⁴⁷Ti in the d3/2–f7/2 shell model with a contact force

⁴⁷Ti is modelled as six protons and nine neutrons outside an inert ³²S core, in the finite basis of the orbits 0d3/2 and 0f7/2 at ε = 0 and 2.9 MeV. They interact only through the contact force −C b³ δ(r₁ − r₂), for oscillator orbitals of length b, with C = 50 MeV. Bound the ground-state energy E, the lowest of 16,579 levels.

Bounds are rounded outwards (lower ones down, upper ones up). Gaps come from the printed numbers.

Diagonal elements of the interaction V, in MeV:
d3/2–d3/2, J = 0…3: −1.67, −1.00, −0.33, −1.00
d3/2–f7/2, J = 2…5: −2.24, −0.75, −0.50, −0.95 (T = 0) and 0, −0.25, 0, −0.79 (T = 1)
f7/2–f7/2, J = 0…7: −2.43, −1.27, −0.58, −0.60, −0.28, −0.57, −0.14, −0.99
Between J = 0 pairs in d3/2, f7/2, V ≈ [−1.67, −1.85; −1.85, −2.43].

Average over all determinants of protons (d3/2)⁴ (f7/2)², neutrons (d3/2)⁴ (f7/2)⁵. Pair counts times means of the unrounded V, isospin 0 then 1, are 10·(−1.0000) + 18·(−0.5556) for d3/2–d3/2, 14·(−0.9822) + 42·(−0.3274) for d3/2–f7/2 and 5.625·(−0.8107) + 15.375·(−0.3474) for f7/2–f7/2. With Σε = 20.3, this centroid gives E ≤ −37.10.

H is the sum over 105 pairs of V + (ε₁ + ε₂)/14, whose lowest eigenvalues, with their (J, T), are at least −3.703 (0⁺, 1), −2.038 (2⁻, 0), −1.837 (1⁺, 0) and −1.104 (3⁺, 0). So E ≥ 105·(−3.703) ≥ −388.82. By Sasaki's bound one pair state holds at most (15 − 1)/2 = 7 pairs, so filling the multiplets gives E ≥ 21·(−3.703) + 35·(−2.038) + 21·(−1.837) + 28·(−1.104) ≥ −218.59.

Minimizing ⟨H⟩ over two-body density matrices that obey necessary conditions gives a lower bound. Coupled to good angular momentum, the matrix has 24 entries, with ⟨T²⟩ ≥ 15/4. D, Q and G require ⟨O†O⟩ ≥ 0 for O = aa, a†a† and a†a, and T1 and T2 require ⟨O†O + OO†⟩ ≥ 0 for a†a†a† and a†a†a, in blocks labelled by the rank, parity and isospin of O. Where a row's optimum clearly violates a block not yet imposed, one is named. The last row gives up isospin averaging, to fix exactly Z = 6 valence protons.
conditions | blocks, largest size | E ≥ | gap | violated eigenvalue | time
D | 16, 2 | −388.77 | 6365% | G(1⁺, 0): −11 | 10 ms
DQ | 32, 2 | −148.21 | 1942% | G(1⁺, 0): −2.9 | 30 ms
DG | 40, 2 | −47.85 | 98% | Q(0⁺, 1): −0.18 | 40 ms
DQG | 56, 2 | −47.16 | 85% | T2(3/2⁻, 1/2): −0.23 | 50 ms
+T1 | 89, 7 | −46.81 | 78% | T2(3/2⁻, 1/2): −0.11 | 0.1 s
+T2 | 128, 20 | −44.67 | 39% | – | 0.3 s
+sharp Z | 142, 40 | −44.22 | 31% | – | 1 s
From above, Hartree–Fock (0.3 s) gives −39.29 and diagonalization in the better parity sector (8,278 states, 1 s) gives −42.54. So −44.22 ≤ E ≤ −42.54 MeV, with the lower bound from the +sharp Z row, whose own certificate isn't printed. Gaps to that upper bound are shares of 5.44 MeV, the trial state's gain below the centroid.

In the trial state, the DQG certificate's squares make up its gap of 4.62 MeV (G 84%, D 11%, Q 5%). Of its 24 G blocks, these matter most. Listed, from unrounded values, are the lowest eigenvalue at the DQ optimum, the MeV lost if the block is dropped, its squares' value in the trial state, and the main transitions in its leading square.
block | eigenvalue | loss | value | transitions
(3⁺, 0) | −2.87 | 4.5 | 0.43 | 83% f7/2→f7/2, 17% d3/2→d3/2
(5⁺, 0) | −2.87 | 3.5 | 0.38 | 100% f7/2→f7/2
(1⁺, 0) | −2.87 | 3.0 | 0.36 | 60% d3/2→d3/2, 40% f7/2→f7/2
(1⁺, 1) | −0.68 | 1.3 | 1.19 | 54% f7/2→f7/2, 46% d3/2→d3/2
(2⁻, 1) | −0.59 | 1.3 | 0.84 | 89% f7/2→d3/2, 11% d3/2→f7/2
(2⁻, 0) | −2.47 | 0.63 | 0.16 | 86% f7/2→d3/2, 14% d3/2→f7/2
(4⁻, 0) | −2.47 | 0.34 | 0.09 | 94% f7/2→d3/2, 6% d3/2→f7/2
(5⁻, 0) | −2.47 | 0.31 | 0.19 | 80% f7/2→d3/2, 20% d3/2→f7/2

The orbits' occupations (uncertified), and the number of pairs in the fullest J = 0 isotriplet, with I the total spin:
optimum | d3/2 | f7/2 | pairs | ⟨I²⟩
DQ | 5.55 | 9.45 | 36.71 | −786.7
DQG | 7.16 | 7.84 | 4.01 | 0.0
+T1 | 7.17 | 7.83 | 3.96 | 0.0
+T2 | 7.46 | 7.54 | 3.56 | 0.8
Hartree–Fock | 8.00 | 7.00 | 3.00 | 21.7
diagonalization | 7.65 | 7.35 | 3.24 | 15.8

Neighbouring nuclei, with the same H, have these two lower bounds and upper bound:
nucleus | DQG | +T2, proton number fixed exactly | E ≤
⁴⁵Ti | −40.61 | −38.13 | −36.39
⁴⁶Ti | −43.92 | −41.20 | −40.98
⁴⁷Ti | −47.16 | −44.22 | −42.54
⁴⁸Ti | −50.05 | −47.17 | −47.00
⁴⁹Ti | −51.99 | −48.90 | −48.51
Removing a neutron from ⁴⁷Ti changes E by 1.34 to 3.24 MeV. E(⁴⁶Ti) + E(⁴⁸Ti) − 2E(⁴⁷Ti) is between −3.29 and 0.46, which leaves its sign open.